An atom without the Pauli principle: 24 bosons around a charge 36

In atomic units and in the continuum, 24 bosons of unit mass around a fixed charge 36 have H = Σ (pᵢ²/2 − 36/rᵢ) + Σ 1/rᵢⱼ, with 276 pairs. Bound the lowest energy E.

Final and intermediate bounds are rounded outwards (lower ones down, upper ones up), with their coefficients rounded in the safe direction. Gaps and percentages come from the printed numbers.

1. No repulsion. All 24 can be in 1s, so E ≥ −24·36²/2 = −15552.

2. Pair projections. Let Pᵢ project particle i on e^(−36r), outside which its energy is at least −162. Two particles in e^(−36r) have ⟨r₁₂⟩ = 35/576, so by Cauchy–Schwarz 1/rᵢⱼ ≥ (576/35)PᵢPⱼ. With n = Σ Pᵢ,
H ≥ −3888 − 486n + (288/35)n(n − 1).
Raising n lowers this while n < 945/32, so the worst n is 24: E ≥ −3888 − 11664 + 158976/35 = −385344/35 ≥ −11010.

3. Hulthén screening. With v = δ/(e^(δr) − 1), 24 bosons in the potential −36v have at least S = −12(36 − δ/2)² = −15552 + 432δ − 3δ². A cloud with potential Q(1/r − v) turns p²/2 − 36/r into Q/36 of the screened operator plus 1 − Q/36 of the bare one, and each is filled separately. The kernel w = 1/r − v has a positive Fourier transform (Mathieu's inequality), and w(0) = δ/2. So the w-energy of 24 unit charges and a central −Q, self-energies included, isn't negative: Σ 1/rᵢⱼ ≥ QΣ w(rᵢ) − (24 + Q²)δ/4. Here and below, the rows show the best Q from a scan of integers, and a few others.
Q = 12: E ≥ (1/3)S − (2/3)·15552 − (24/4 + 144/4)δ ≥ −15552 + 102δ − δ², at least −12951 for δ = 51.
Q = 16: E ≥ (4/9)S − (5/9)·15552 − (24/4 + 256/4)δ ≥ −15552 + 122δ − 1.334δ², at least −12763 for δ = 46.
Q = 24: E ≥ (2/3)S − (1/3)·15552 − (24/4 + 576/4)δ ≥ −15552 + 138δ − 2δ², at least −13172 for δ = 34.

4. Onsager's inequality with a fitted potential. The kernel (1 − e^(−μr))/r < 1/r is positive definite, and completing its square about a potential u(r)/r with u(0) = 0 gives Σ 1/rᵢⱼ ≥ Σ u(rᵢ)/rᵢ − ½∫(u′² + u″²/μ²)dr − 12μ. Choose a positive orbital φ with the cusp 36, and read off the Φ = u/r that makes it the ground state of p²/2 − 36/r + Φ. The rows are at and near φ's optimized power.
For φ = y^0.5·e^(−26r) with y = 1/(1 + 20r), the level is −338 and Φ = 460y + 150y². Then u′ = 310y² + 300y³, u″ = −20(620y³ + 900y⁴) and dr = −dy/(20y²), so
∫u′² = (310²/3 + 310·150 + 0.8·150²)/20 ≤ 4827, ∫u″² = 20·(0.8·310² + 4·310·150 + 36·150²/7) ≤ 7572000,
and μ = 90 gives E ≥ −24·338 − 4827/2 − 7572000/(2·90²) − 1080 ≥ −12073.
For φ = y·e^(−23r) with y = 1/(1 + 13r), the level is −264.5 and Φ = 468y + 169y². Then u′ = 299y² + 338y³, u″ = −13(598y³ + 1014y⁴) and dr = −dy/(13y²), so
∫u′² = (299²/3 + 299·169 + 0.8·169²)/13 ≤ 7937, ∫u″² = 13·(0.8·299² + 4·299·169 + 36·169²/7) ≤ 5467000,
and μ = 80 gives E ≥ −24·264.5 − 7937/2 − 5467000/(2·80²) − 960 ≥ −11704.
For φ = y²·e^(−18r) with y = 1/(1 + 9r), the level is −162 and Φ = 486y + 243y². Then u′ = 243y² + 486y³, u″ = −9(486y³ + 1458y⁴) and dr = −dy/(9y²), so
∫u′² = (243²/3 + 243·243 + 0.8·243²)/9 ≤ 14000, ∫u″² = 9·(0.8·243² + 4·243·243 + 36·243²/7) ≤ 5285000,
and μ = 80 gives E ≥ −24·162 − 14000/2 − 5285000/(2·80²) − 960 ≥ −12261.

5. A trial state. All 24 in e^(−ζr), where ⟨1/r₁₂⟩ = 5ζ/8, have ⟨H⟩ = 12ζ² − 864ζ + 345ζ/2. At ζ = 461/16, E ≤ −24·(461/16)²/2 = −637563/64 ≤ −9961.

Result: −11010 ≤ E ≤ −9961. Relative to the trial energy's rise above step 1, 5591, the gaps are 18.8% (pair projections), 50.1% (Onsager, Hulthén cloud) and 31.2% (Onsager, fitted orbital). The best product state has −10053 (uncertified), 957 above the lower bound and 92 below the upper. For the power 1, the terms in μ come to about 1387, or 79.6% of that bound's gap of 1743.

Second case. 24 bosons of unit mass around a fixed charge 48 have H = Σ (pᵢ²/2 − 48/rᵢ) + Σ 1/rᵢⱼ, with 276 pairs.

1. No repulsion. All 24 can be in 1s, so E ≥ −24·48²/2 ≥ −27650.

2. Pair projections. Let Pᵢ project particle i on e^(−48r), outside which its energy is at least −288. Two particles in e^(−48r) have ⟨r₁₂⟩ = 35/768, so by Cauchy–Schwarz 1/rᵢⱼ ≥ (768/35)PᵢPⱼ. With n = Σ Pᵢ,
H ≥ −6912 − 864n + (384/35)n(n − 1).
Raising n lowers this while n < 315/8, so the worst n is 24: E ≥ −6912 − 20736 + 211968/35 = −755712/35 ≥ −21600.

3. Hulthén screening. With v = δ/(e^(δr) − 1), 24 bosons in the potential −48v have at least S = −12(48 − δ/2)² = −27648 + 576δ − 3δ².
Q = 12: E ≥ (1/4)S − (3/4)·27650 − (24/4 + 144/4)δ ≥ −27650 + 102δ − 0.75δ², at least −24190 for δ = 68.
Q = 16: E ≥ (1/3)S − (2/3)·27650 − (24/4 + 256/4)δ ≥ −27650 + 122δ − δ², at least −23930 for δ = 61.
Q = 24: E ≥ (1/2)S − (1/2)·27650 − (24/4 + 576/4)δ ≥ −27650 + 138δ − 1.5δ², at least −24480 for δ = 46.

4. Onsager's inequality with a fitted potential. The kernel (1 − e^(−μr))/r < 1/r is positive definite, and completing its square about a potential u(r)/r with u(0) = 0 gives Σ 1/rᵢⱼ ≥ Σ u(rᵢ)/rᵢ − ½∫(u′² + u″²/μ²)dr − 12μ.
For φ = y^0.3·e^(−38.4r) with y = 1/(1 + 32r), the level is −737.28 and Φ = 675.84y + 199.68y². Then u′ = 476.16y² + 399.36y³, u″ = −32(952.32y³ + 1198.08y⁴) and dr = −dy/(32y²), so
∫u′² = (476.16²/3 + 476.16·199.68 + 0.8·199.68²)/32 ≤ 6330, ∫u″² = 32·(0.8·476.16² + 4·476.16·199.68 + 36·199.68²/7) ≤ 24540000,
and μ = 130 gives E ≥ −24·737.28 − 6330/2 − 24540000/(2·130²) − 1560 ≥ −23150.
For φ = y^0.7·e^(−34.7r) with y = 1/(1 + 19r), the level is −602.045 and Φ = 714.21y + 214.795y². Then u′ = 499.415y² + 429.59y³, u″ = −19(998.83y³ + 1288.77y⁴) and dr = −dy/(19y²), so
∫u′² = (499.415²/3 + 499.415·214.795 + 0.8·214.795²)/19 ≤ 11970, ∫u″² = 19·(0.8·499.415² + 4·499.415·214.795 + 36·214.795²/7) ≤ 16460000,
and μ = 100 gives E ≥ −24·602.045 − 11970/2 − 16460000/(2·100²) − 1200 ≥ −22460.
For φ = y·e^(−34r) with y = 1/(1 + 14r), the level is −578 and Φ = 672y + 196y². Then u′ = 476y² + 392y³, u″ = −14(952y³ + 1176y⁴) and dr = −dy/(14y²), so
∫u′² = (476²/3 + 476·196 + 0.8·196²)/14 ≤ 14260, ∫u″² = 14·(0.8·476² + 4·476·196 + 36·196²/7) ≤ 10530000,
and μ = 100 gives E ≥ −24·578 − 14260/2 − 10530000/(2·100²) − 1200 ≥ −22730.

5. A trial state. All 24 in e^(−ζr), where ⟨1/r₁₂⟩ = 5ζ/8, have ⟨H⟩ = 12ζ² − 1152ζ + 345ζ/2. At ζ = 653/16, E ≤ −24·(653/16)²/2 ≤ −19980.

Result: −21600 ≤ E ≤ −19980. Relative to the trial energy's rise above step 1, 7670, the gaps are 21.1% (pair projections), 51.5% (Onsager, Hulthén cloud) and 32.3% (Onsager, fitted orbital). The best product state has −20080 (uncertified). For the power 0.7, the terms in μ come to about 2020, or 81.5% of that bound's gap of 2480.

Third case. 24 bosons of unit mass around a fixed charge 72 have H = Σ (pᵢ²/2 − 72/rᵢ) + Σ 1/rᵢⱼ, with 276 pairs.

1. No repulsion. All 24 can be in 1s, so E ≥ −24·72²/2 ≥ −62210.

2. Pair projections. Let Pᵢ project particle i on e^(−72r), outside which its energy is at least −648. Two particles in e^(−72r) have ⟨r₁₂⟩ = 35/1152, so by Cauchy–Schwarz 1/rᵢⱼ ≥ (1152/35)PᵢPⱼ. With n = Σ Pᵢ,
H ≥ −15552 − 1944n + (576/35)n(n − 1).
Raising n lowers this while n < 945/16, so the worst n is 24: E ≥ −15552 − 46656 + 317952/35 ≥ −53130.

3. Hulthén screening. With v = δ/(e^(δr) − 1), 24 bosons in the potential −72v have at least S = −12(72 − δ/2)² = −62208 + 864δ − 3δ².
Q = 12: E ≥ (1/6)S − (5/6)·62210 − (24/4 + 144/4)δ ≥ −62210 + 102δ − 0.5δ², at least −57010 for δ = 100.
Q = 16: E ≥ (2/9)S − (7/9)·62210 − (24/4 + 256/4)δ ≥ −62210 + 122δ − 0.6667δ², at least −56630 for δ = 91.
Q = 24: E ≥ (1/3)S − (2/3)·62210 − (24/4 + 576/4)δ ≥ −62210 + 138δ − δ², at least −57450 for δ = 69.

4. Onsager's inequality with a fitted potential. The kernel (1 − e^(−μr))/r < 1/r is positive definite, and completing its square about a potential u(r)/r with u(0) = 0 gives Σ 1/rᵢⱼ ≥ Σ u(rᵢ)/rᵢ − ½∫(u′² + u″²/μ²)dr − 12μ.
For φ = y^0.2·e^(−62r) with y = 1/(1 + 50r), the level is −1922 and Φ = 1120y + 300y². Then u′ = 820y² + 600y³, u″ = −50(1640y³ + 1800y⁴) and dr = −dy/(50y²), so
∫u′² = (820²/3 + 820·300 + 0.8·300²)/50 ≤ 10850, ∫u″² = 50·(0.8·820² + 4·820·300 + 36·300²/7) ≤ 99240000,
and μ = 200 gives E ≥ −24·1922 − 10850/2 − 99240000/(2·200²) − 2400 ≥ −55200.
For φ = y^0.4·e^(−60r) with y = 1/(1 + 30r), the level is −1800 and Φ = 1080y + 252y². Then u′ = 828y² + 504y³, u″ = −30(1656y³ + 1512y⁴) and dr = −dy/(30y²), so
∫u′² = (828²/3 + 828·252 + 0.8·252²)/30 ≤ 16270, ∫u″² = 30·(0.8·828² + 4·828·252 + 36·252²/7) ≤ 51300000,
and μ = 160 gives E ≥ −24·1800 − 16270/2 − 51300000/(2·160²) − 1920 ≥ −54260.
For φ = y^0.8·e^(−58.4r) with y = 1/(1 + 17r), the level is −1705.28 and Φ = 1025.44y + 208.08y². Then u′ = 817.36y² + 416.16y³, u″ = −17(1634.72y³ + 1248.48y⁴) and dr = −dy/(17y²), so
∫u′² = (817.36²/3 + 817.36·208.08 + 0.8·208.08²)/17 ≤ 25150, ∫u″² = 17·(0.8·817.36² + 4·817.36·208.08 + 36·208.08²/7) ≤ 24440000,
and μ = 130 gives E ≥ −24·1705.28 − 25150/2 − 24440000/(2·130²) − 1560 ≥ −55790.

5. A trial state. All 24 in e^(−ζr), where ⟨1/r₁₂⟩ = 5ζ/8, have ⟨H⟩ = 12ζ² − 1728ζ + 345ζ/2. At ζ = 1037/16, E ≤ −24·(1037/16)²/2 ≤ −50400.

Result: −53130 ≤ E ≤ −50400. Relative to the trial energy's rise above step 1, 11810, the gaps are 23.1% (pair projections), 52.8% (Onsager, Hulthén cloud) and 32.7% (Onsager, fitted orbital). The best product state has −50500 (uncertified). For the power 0.4, the terms in μ come to about 2920, or 75.6% of that bound's gap of 3860.